Temple's bound for an excited level of H₈⁷⁺ as a piece of the diamond lattice

Nuclei 1–8, each of charge 1, are fixed at (0,1,2), (1,0,3), (1,2,1), (2,1,0), (3,0,1), (4,1,2), (4,3,0) and (5,2,1), in units of 1.5/√3. An electron in ℝ³, at distances r₁, …, r₈ from them, has H = −½Δ − 1/r₁ − … − 1/r₈ in atomic units. We enclose the lowest level E that transforms like x under C₂, about the centroid, from a trial function's mean ⟨H⟩ and variance σ².

Bounds are rounded outwards (lower ones down, upper ones up), and gaps come from the printed numbers. Each basis's ⟨H⟩ and Eckart's numerator are rounded up, and ρ and Eckart's denominator down.

The point group C₂ makes the sites within {1,8}, {2,7}, {3,6} and {4,5} equivalent. The distances, which the sums use unrounded, are
site | to 1 | to 2 | to 3 | to 4 | to 5 | to 6 | to 7 | to 8 | others' charge/distance, summed
1 | 0 | 1.5 | 1.5 | 2.45 | 2.87 | 3.46 | 4.24 | 4.5 | 2.84
2 | 1.5 | 0 | 2.45 | 2.87 | 2.45 | 2.87 | 4.5 | 4.24 | 2.64
3 | 1.5 | 2.45 | 0 | 1.5 | 2.45 | 2.87 | 2.87 | 3.46 | 3.13
4 | 2.45 | 2.87 | 1.5 | 0 | 1.5 | 2.45 | 2.45 | 2.87 | 3.25

All trial functions below have E's symmetry. If ρ is at most the next level of that symmetry, then ⟨(H−E)(H−ρ)⟩ ≥ 0, so E ≥ ⟨H⟩ − σ²/(ρ − ⟨H⟩) once ⟨H⟩ < ρ. Birman–Schwinger with N Sturmian shells on each of the 8 sites and a bounded tail certifies these floors under the first three such levels:
N | lowest | second | third | time
2 | −5.74 | −5.62 | −5.50 | 50 ms
4 | −3.86 | −3.53 | −3.02 | 80 ms
6 | −3.64 | −3.30 | −2.59 | 0.3 s
8 | −3.61 | −3.27 | −2.52 | 1.2 s
9 | −3.598 | −3.265 | −2.512 | 3.1 s
So take ρ = −3.27.

As a first trial function u, add up
e^(−0.25rᵢ²) + 7e^(−2rᵢ²) for i = 1, and its negative for i = 8;
e^(−0.25rᵢ²) + 3e^(−2rᵢ²) for i = 2, and its negative for i = 7;
4e^(−0.25rᵢ²) + 10e^(−2rᵢ²) for i = 3, and its negative for i = 6;
e^(−0.25rᵢ²) + 5e^(−2rᵢ²) for i = 4, and its negative for i = 5.
With T = −½Δ and V = T − H, normalized u has ⟨T⟩ = 0.936, ⟨V⟩ = 4.319, ‖Tu‖² = 2.67, 2⟨Tu,Vu⟩ = 11.07 and ⟨V²⟩ = 20.93. So ⟨H⟩ is in [−3.383, −3.382] and σ² = ‖Hu‖² − ⟨H⟩² ≈ 2.67 − 11.07 + 20.93 − 11.44, from unrounded integrals, is at most 1.10, which gives E ≥ −3.383 − 1.10/0.112 ≥ −13.3.

Now give each site Gaussians with exponents 0.02×2.5ʲ, j = 0–32 for s, 0–16 for p, 0–7 for d and 2–5 for f, and keep their combinations of that symmetry; the interval integrals take 73 s. Temple uses the Ritz vector, and Lehmann's bound is Temple's maximized over the basis, which grows in j or in angular momentum, whichever gives the smaller σ². The split is the percentage of σ² within 0.08 of a site, from 0.08 to 0.8, and beyond 0.8 (uncertified).
basis | size | ⟨H⟩ | σ² ≤ | split | Temple | Lehmann | its gap/(−E)
s, j≤4 | 20 | −3.472 | 0.855 | 33/50/17 | −7.71 | −7.54 | 113%
s, j≤7 | 32 | −3.514 | 0.476 | 62/21/17 | −5.47 | −5.33 | 51%
s, j≤11 | 48 | −3.515 | 0.204 | 31/28/41 | −4.35 | −4.27 | 21%
sp, j≤11 | 192 | −3.583 | 0.0732 | 77/6/17 | −3.82 | −3.81 | 6.3%
sp, j≤16 | 272 | −3.5833 | 0.0227 | 27/18/55 | −3.656 | −3.635 | 1.4%
spd, j≤16 | 432 | −3.5871 | 0.00649 | 89/3/8 | −3.608 | −3.607 | 0.55%
spd, j≤21 | 452 | −3.58714 | 0.00130 | 46/13/41 | −3.5913 | −3.5909 | 0.10%
spdf, j≤21 | 564 | −3.58722 | 0.000621 | 94/2/4 | −3.5892 | −3.5892 | 0.055%
spdf, j≤26 | 584 | −3.587226 | 9.64×10⁻⁵ | 64/14/22 | −3.58753 | −3.58751 | 0.0079%
spdf, j≤32 | 608 | −3.587226 | 4.07×10⁻⁵ | 14/34/52 | −3.58736 | −3.58734 | 0.0032%
In the last row Temple's bound is 4.07×10⁻⁵/0.317 ≈ 0.00013 under ⟨H⟩, and beats the Sturmian floor −3.598.

Raising the top exponent from 4.5×10⁶ to 4.4×10⁸ divides σ² by 6.4 and lifts Temple's bound by 0.0017, while the unrounded ⟨H⟩ moves by less than 10⁻⁹. A missing cusp costs variance in proportion to (charge × ψ)² at the site. The best ψ has |ψ| = 0.33 at {1,8}, |ψ| = 0.17 at {2,7}, |ψ| = 0.42 at {3,6} and |ψ| = 0.18 at {4,5}, which, counting every site, predicts shares of 32%, 8%, 51% and 9% (rounded to total 100%); within 0.08 of the sites, the row spdf, j≤21 has 31%, 8%, 51% and 10% (rounded to total 100%).

Leaving out some of the 608 functions moves the two unrounded bounds as follows:
left out | ⟨H⟩ rises by | Lehmann falls by
j>11 | 4.4×10⁻⁶ | 0.17
exponents up to 0.05 | 6.5×10⁻⁸ | 9.2×10⁻⁷
p | 0.0013 | 0.039
d | 0.00096 | 0.013
f | 8.1×10⁻⁵ | 0.0016
those on {1,8} | 0.012 | 0.079
those on {2,7} | 0.0033 | 0.0066
those on {3,6} | 0.019 | 0.088
those on {4,5} | 0.0037 | 0.023

The second level's floor from N = 2, −5.62, is under E itself and can't serve as ρ. With ρ = −3.53 from N = 4, Temple's last gap would be 0.00071 in place of 0.00013. Lehmann's method with two levels under ρ = −2.52 gives E ≥ −3.58726. Its floor for the second level of this symmetry, with the second Ritz value, puts that level in [−3.254682, −3.254643], which is [0.332544, 0.332617] above E. By Eckart's inequality, at most (⟨H⟩ − E)/(ρ − E) ≤ 3.4×10⁻⁵/0.317 ≤ 0.00011 of the last Ritz vector's squared norm lies outside the true state. Altogether −3.58726 ≤ E ≤ −3.587226.